Partition function of an Ising antiferromagnet on an antiprism over an 8-gon

Spins σ = ±1 on sites a to p have H = −ΣJσσ′ over 32 bonds.
J = −1: ab, ac, ap, bc, bp, cd, ce, de, df, fh, gi, hi, hj, ij, ik, jk, jl, kl, lm, ln, mn, np, op
J = −2: ao, bd, ef, eg, fg, gh, km, mo, no
Bound ln Z at kT = 3.

Bounds are rounded outwards (lower ones down, upper ones up), and the gaps between them come from the printed numbers.

As a trial state, keep only the tree ac, ao, bd, bp, df, eg, gh, hj, ik, jl, km, ln, mo, no, np. Correlations multiply along it, with t₁ = tanh(1/3) = 0.3215 and t₂ = tanh(2/3) = 0.5828, so the other bonds' J⟨σσ⟩ are: ab via onp, −t₁²t₂²; ap via on, t₁t₂²; bc via pnoa, t₁³t₂²; cd via aonpb, −t₁³t₂³; ce via aonljhg, −t₁⁴t₂⁴; de via bpnljhg, −t₁⁵t₂³; ef via ghjlnpbd, 2t₁⁶t₂³; fg via dbpnljh, −2t₁⁶t₂²; fh via dbpnlj, t₁⁶t₂; gi via hjlnomk, −t₁⁴t₂⁴; hi via jlnomk, t₁⁴t₂³; ij via kmonl, −t₁³t₂³; jk via lnom, t₁²t₂³; kl via mon, −t₁t₂³; lm via no, t₁t₂²; mn via o, −t₂²; op via n, −t₁t₂. Gibbs–Bogoliubov adds (−t₁t₂ − t₂² + 2t₁t₂² − t₁²t₂² − t₁t₂³ + t₁³t₂² + t₁²t₂³ − 2t₁³t₂³ + t₁⁶t₂ + t₁⁴t₂³ − 2t₁⁶t₂² − t₁⁵t₂³ − 2t₁⁴t₂⁴ + 2t₁⁶t₂³)/T to 16 ln 2 + 8 ln cosh(1/3) + 7 ln cosh(2/3), so ln Z ≥ 12.849. Retuning the tree's correlations gives 12.876, with no moving most, to −0.45.

If a random tree contains each bond with probability ρ, then H is the mean of tree models with couplings J/ρ, and convexity bounds ln Z from above. With the three trees
ab, ao, ap, bd, ce, df, eg, fg, gh, hi, jl, kl, km, mn, mo
ac, ao, bd, cd, ef, eg, fh, gi, ij, jk, km, ln, mo, no, np
ao, bc, bd, bp, de, ef, fg, gh, hj, ik, km, lm, mo, no, op
equally likely, ln Z ≤ 16 ln 2 + 11 ln cosh(1) + 4 ln cosh(2/3) ≤ 16.692. Weighting all spanning trees by Π|J| makes ρ = |J| times the effective resistance: it runs from about 0.35 on mn to about 0.66 on bd. The unrounded values give 16.728.

Any n sites can hold Σρ ≤ n − 1, and within that limit the best ρ evens out |J|/ρ. Taking the densest part each time, and then contracting it, gives the bonds among e, f, g, h, with Σ|J| = 9 for three tree bonds; then the rest, with Σ|J| = 32 for twelve tree bonds. So ln Z ≤ 16 ln 2 + 3 ln cosh(1) + 12 ln cosh(8/9) ≤ 16.615, whatever the signs.

Splitting Z by the relative signs of some spins merges them into one, which feels the sum of their fields. Each line bounds one branch's ln Z with its own best ρ, after any constant ΣJσσ′/T among the merged spins.
e = f: field −c − 2d − 4g − h; −2/3 + 15 ln 2 + ln cosh(4/3) + ln cosh(1) + 12 ln cosh(8/9) ≤ 15.095
e = −f: field −c + h; 2/3 + 15 ln 2 + 6 ln cosh(5/6) + 3 ln cosh(7/9) + 4 ln cosh(3/4) + ln cosh(2/3) ≤ 15.012
e = f = g: field −c − 2d − 3h − i; −2 + 14 ln 2 + ln cosh(1) + 12 ln cosh(8/9) ≤ 12.361
e = f = −g: field −c − 2d + h + i; 2/3 + 14 ln 2 + 13 ln cosh(11/13) ≤ 14.557
e = −f = g: field −c − h − i; 2/3 + 14 ln 2 + 6 ln cosh(5/6) + 3 ln cosh(7/9) + 4 ln cosh(3/4) ≤ 14.112
e = −f = −g: field −c + 3h + i; 2/3 + 14 ln 2 + ln cosh(1) + 12 ln cosh(5/6) ≤ 14.563
e = f = g = h: field −c − 2d − 2i − j; −3 + 13 ln 2 + 12 ln cosh(8/9) ≤ 10.234
e = f = g = −h: field −c − 2d + j; −1 + 13 ln 2 + 11 ln cosh(28/33) + ln cosh(2/3) ≤ 11.778
e = f = −g = h: field −c − 2d − j; 1 + 13 ln 2 + 11 ln cosh(28/33) + ln cosh(2/3) ≤ 13.778
e = f = −g = −h: field −c − 2d + 2i + j; 1/3 + 13 ln 2 + 12 ln cosh(8/9) ≤ 13.568
e = −f = g = h: field −c − 2i − j; 1/3 + 13 ln 2 + 12 ln cosh(5/6) ≤ 13.103
e = −f = g = −h: field −c + j; 1 + 13 ln 2 + 6 ln cosh(5/6) + 3 ln cosh(7/9) + 3 ln cosh(2/3) ≤ 13.341
e = −f = −g = h: field −c − j; 5/3 + 13 ln 2 + 6 ln cosh(5/6) + 3 ln cosh(7/9) + 3 ln cosh(2/3) ≤ 14.008
e = −f = −g = −h: field −c + 2i + j; −1/3 + 13 ln 2 + 12 ln cosh(5/6) ≤ 12.436
The table sums Z over these branches and those of further splits, giving each its own retuned tree for the lower bound. The spins are picked greedily for the upper bound, in an untimed search. Gaps are relative to ln Z − 16 ln 2, which by enumeration is 2.321.
spins merged | ln Z ≥ | ln Z ≤ | gap | time
ef | 13.032 | 15.748 | 117% | 0.2 s
efg | 13.044 | 15.572 | 109% | 0.4 s
efgh | 13.084 | 15.315 | 96% | 0.8 s
efghd | 13.106 | 15.221 | 91% | 1 s
efghdb | 13.121 | 15.073 | 84% | 2 s
efghdba | 13.183 | 14.777 | 69% | 4 s
efghdbao | 13.201 | 14.640 | 62% | 6 s

Of 16 rings of 3 bonds, all are frustrated; of 16 rings of 4 bonds, none is frustrated. Enumeration gives the levels −21 (×4), −19 (×84), −17 (×288), −15 (×624), … and ln Z = 13.411. Bethe's choice ρ = 1 gives 14.212. At other temperatures, without branching, ln Z is bounded as follows.
T | tree ≥ | exact | reweighted ≤
12 | 11.21 | 11.28 | 11.48
6 | 11.58 | 11.77 | 12.60
3/2 | 17.22 | 18.26 | 28.42
3/4 | 29.43 | 30.44 | 55.38